Boundary terms in a cluster bound for the extended Hubbard model on the square lattice of plaquettes at n = 1/4

Spin-½ electrons move on an infinite two-dimensional lattice with sites A, B, C and D in each cell. Each cell's bonds, with the far end's cell offset in brackets, are of two types:
  α (in plaquettes): A–B, A–C, B–D, C–D, with t = 1, V = 0.5
  β (between plaquettes): B–A(1,0), D–C(1,0), C–A(0,1), D–B(0,1), with t = 0.5, V = 0.25
Each site has four bonds.

  H = Σ_bonds [−t T_ij + V n_i n_j] + Σ_sites U d_i,

with T_ij = Σ_σ (c†_iσ c_jσ + h.c.), n_i = n_i↑ + n_i↓ and d_i = n_i↑ n_i↓. Here U = 4. There are n = 1/4 electrons per site, or 1 per cell, and e is the ground-state energy per site.

Take the cluster B00 C00 D00 B01 C10, with sites numbered 1 to 5 in that order. Sites are named by position, so B10 is site B of cell (1,0). Which equalities between the means of equivalent operators raise its lower bound on e most, starting from equal weights?

Bounds are rounded outwards (lower ones down, upper ones up). Gaps and percentages come from the printed numbers.

Averaging a ground state over the lattice's symmetries keeps its energy and gives equivalent terms equal means. All sites are equivalent. So if a cluster operator h has the same total coefficient, for each type of term, as one cell of H − μ Σ n_i, then 4e − μ = ⟨h⟩, which is at least the lowest level λ of h over all sectors of particle number and Sᶻ. Each bound has its own best μ, and a cluster's means refer to a mixture of the lowest states of h with the right density. The cluster has the bonds α 13 23, β 34 35. Equal weights give
  h = −2(T_13 + T_23) − (T_34 + T_35) + 3.2(d_1 + d_2 + d_3 + d_4 + d_5) + (n_1 n_3 + n_2 n_3) + 0.5(n_3 n_4 + n_3 n_5) − μ[0.8(n_1 + n_2 + n_3 + n_4 + n_5)],
and e ≥ −0.9070 at μ ≈ −2.33. The largest sector has 100 states. Some of the means that should agree are (uncertified)
  d_1 0.005, d_3 0.038, d_4 0.001;
  n_1 0.256, n_3 0.581, n_4 0.079.

Upper bounds come from trial states. Uncorrelated sites, filled at random so as to minimize just the on-site terms, have energy 3/64. A Hartree–Fock state in a doubled cell (local spins up to 0.08, hardly any net spin) gives e ≤ −0.5506. Separate strips holding 7/8 of the bonds, in matrix-product states of bond dimension 120, give e ≤ −0.5509. A gap is the distance from a lower bound to −0.5509, relative to the energy 3/64 + 0.5509 ≈ 0.5978 gained over the uncorrelated sites.

If operators F and G are equivalent in the lattice, a multiple of F − G may be added to h, and the best one forces ⟨F⟩ = ⟨G⟩. Below, operators are averaged over the permutations generated by (1 2)(4 5). We write X_ij = Σ_σ (c†_iσ c_jσ + h.c.) n_i,−σ. For the five types of operator whose means disagree most, among simple ones on up to three orbitals, imposing just the most violated relation gives
  n_3 − n_4, with mean 0.502: e ≥ −0.7218;
  X_31 − X_13, with mean 0.074: e ≥ −0.8869;
  X_34 − X_43, with mean 0.066: e ≥ −0.8690;
  d_3 − d_4, with mean 0.037: e ≥ −0.8675;
  X_15 − X_42, with mean 0.014: e ≥ −0.9022.
Each step below makes such trials and keeps the best, reoptimizing all coefficients. An arrow is a translation, and ~ another symmetry.
step | F | G | their sites | ⟨F⟩, ⟨G⟩ before | both after | lower bound | its rise as a share of the starting gap
1 | n_3 | n_4 | D00 ~ B01 | 0.581, 0.079 | 0.283 | −0.7218 | 52%
2 | n_3 | n_1 | D00 ~ B00 | 0.283, 0.200 | 0.250 | −0.7141 | 2.2%
3 | X_34 | X_43 | D00 B01 ~ B01 D00 | 0.033, 0.019 | 0.028 | −0.7125 | 0.4%
4 | X_42 | X_15 | B01 C00 ~ B00 C10 | 0.030, 0.022 | 0.027 | −0.7120 | 0.1%

Steps 3 and 4 bring in operators that h did not contain. Rounded to three decimals, the final certificate, at μ = −2.2, adds to h
  2.536(n_3 − n_4) + 0.676(n_3 − n_1) + 1.258(X_34 − X_43) + 0.587(X_42 − X_15).
With 0, 1, 2, … electrons the lowest levels are about 0.00, −0.648, −0.647, 0.22, 1.68, 4.47, 8.11, 12.31, 17.14, 30.32, 45.60. The proved minimum gives e ≥ [−0.6479 − 2.2]/4 ≥ −0.7120.

Optimizing the weights of H's terms imposes 4 relations and gives −0.7120. Whole families add next to nothing to that. The trials were of X_ij and n_i d_j, alone and in combination.

The gap 0.1611 of the best bound splits among the terms of H by the difference of their uncertified means:
term | coefficient per site | mean in the bound | in the best trial state | part of the gap
d_i | 4 | 0.0034 | 0.0037 | 0.001
T_ij on α bonds | −1 | 0.4973 | 0.4769 | 0.020
n_i n_j on α bonds | 0.5 | 0.0132 | 0.0205 | 0.004
T_ij on β bonds | −0.5 | 0.4817 | 0.2245 | 0.129
n_i n_j on β bonds | 0.25 | 0.0233 | 0.0524 | 0.007

Result: −0.7120 ≤ e ≤ −0.5509, a gap of 27%. The lower bound comes from step 4, as worked above.